The size of the ground state of the Buckingham polarization potential, from energies alone

In the continuum in three dimensions, H = −∇² + V(r) (ħ = 1, mass ½), with V(r) = −300/(1 + r²)². Without its wavefunction, bound the ground state's kinetic energy ⟨T⟩, ⟨r²⟩, ⟨1/r⟩, the density at the origin, and the polarizability α, defined by the second-order shift −½αF² under a potential Fz. Each gap is relative to the middle of its interval.

Bounds are rounded outwards (lower ones down, upper ones up), and the least transition energy Δ is rounded down. Gaps and other percentages come from the printed numbers.

Validated node counts give −232.01553 < E < −232.01552 for the ground state, and put the lowest p level above −190.45109. So every dipole transition costs at least Δ = 41.5644. The Thomas–Reiche–Kuhn sum Σ(Eₙ − E)|⟨n|z|0⟩|² = 1 then gives ⟨r²⟩ ≤ 3/Δ ≤ 0.072178 and ⟨T⟩ ≥ 3Δ/4 ≥ 31.173 (Bertlmann–Martin).

For any f, the ground-state energy E(δ) of H + δf is concave in δ, with slope ⟨f⟩ at 0. So ⟨f⟩ lies between (E(δ) − E)/δ and (E − E(−δ))/δ, which need only lower bounds on E(±δ) and the upper bound on E. A numerical wavefunction was used to choose the size of δ, but any δ gives valid bounds.

For f = T, which changes the mass:
δ | E(δ) above | lower | E(−δ) above | upper | gap
0.1 | −228.973 | 30.4 | −235.243 | 32.3 | 6.1%
0.02 | −231.39305 | 31.12 | −232.64532 | 31.49 | 1.2%
0.004 | −231.89046 | 31.265 | −232.14089 | 31.343 | 0.25%

For f = r², H − δf is unbounded below, which gives no upper bound:
δ | E(δ) above | lower
50 | −228.52690 | 0.0697
10 | −231.29976 | 0.07157
2 | −231.87160 | 0.07196

For f = 1/r:
δ | E(δ) above | lower | E(−δ) above | upper | gap
1 | −226.883 | 5.13 | −237.316 | 5.31 | 3.4%
0.2 | −230.97586 | 5.198 | −233.06187 | 5.232 | 0.65%
0.04 | −231.80706 | 5.2115 | −232.22426 | 5.2185 | 0.13%

For f = V′ = 1200r/(1 + r²)³:
δ | E(δ) above | lower | E(−δ) above | upper | gap
0.01 | −229.73422 | 228.13 | −234.30505 | 228.96 | 0.36%
0.002 | −231.55861 | 228.45 | −232.47278 | 228.63 | 0.079%
0.0004 | −231.92412 | 228.500 | −232.10695 | 228.575 | 0.033%

From ⟨T⟩ ≤ 31.343, Heisenberg's inequality gives ⟨r²⟩ ≥ 2.25/⟨T⟩ ≥ 0.071786, and its Coulomb version gives ⟨1/r⟩ ≤ √⟨T⟩ ≤ 5.5985. The first is exact for a Gaussian and the second for an exponential. At the uncertified true values, ⟨T⟩ ≈ 31.305, ⟨r²⟩ ≈ 0.072063 and ⟨1/r⟩ ≈ 5.2150, these two inequalities miss by 0.26% and 7.3%, while the sum rule misses ⟨r²⟩ by 0.16% and ⟨T⟩ by 0.42%.

Altogether 0.07196 ≤ ⟨r²⟩ ≤ 0.072178. Since α = 2Σ|⟨n|z|0⟩|²/(Eₙ − E), Cauchy–Schwarz with the sum rule gives α ≥ ⟨r²⟩²/4.5 ≥ 0.0011507 (Kirkwood), and replacing each denominator by Δ gives α ≤ 2⟨r²⟩/(3Δ) ≤ 0.0011577. By Schwinger's identity, |ψ(0)|² = ⟨V′⟩/(4π) is between 18.1834 and 18.1895.

The same steps for other parameters, each with its own small δ:
- V = −6/(1 + r²)² has Δ = 0.33925 and 0.2544 ≤ ⟨T⟩ ≤ 0.9206, so 2.444 ≤ ⟨r²⟩ ≤ 8.844, which miss the uncertified 3.4505 by 29% and 156%. Concavity gives ⟨r²⟩ ≥ 3.431, so 2.61 ≤ α ≤ 17.4.
- V = −24/(1 + r²)² has Δ = 6.572 and 4.929 ≤ ⟨T⟩ ≤ 5.445, so 0.4132 ≤ ⟨r²⟩ ≤ 0.4565, which miss the uncertified 0.43329 by 4.6% and 5.4%. Concavity gives ⟨r²⟩ ≥ 0.4316, so 0.0413 ≤ α ≤ 0.0464.
- V = −80/(1 + r²)² has Δ = 17.937 and 13.45 ≤ ⟨T⟩ ≤ 13.74, so 0.1637 ≤ ⟨r²⟩ ≤ 0.1673, which miss the uncertified 0.16590 by 1.3% and 0.84%. Concavity gives ⟨r²⟩ ≥ 0.1655, so 0.00608 ≤ α ≤ 0.00622.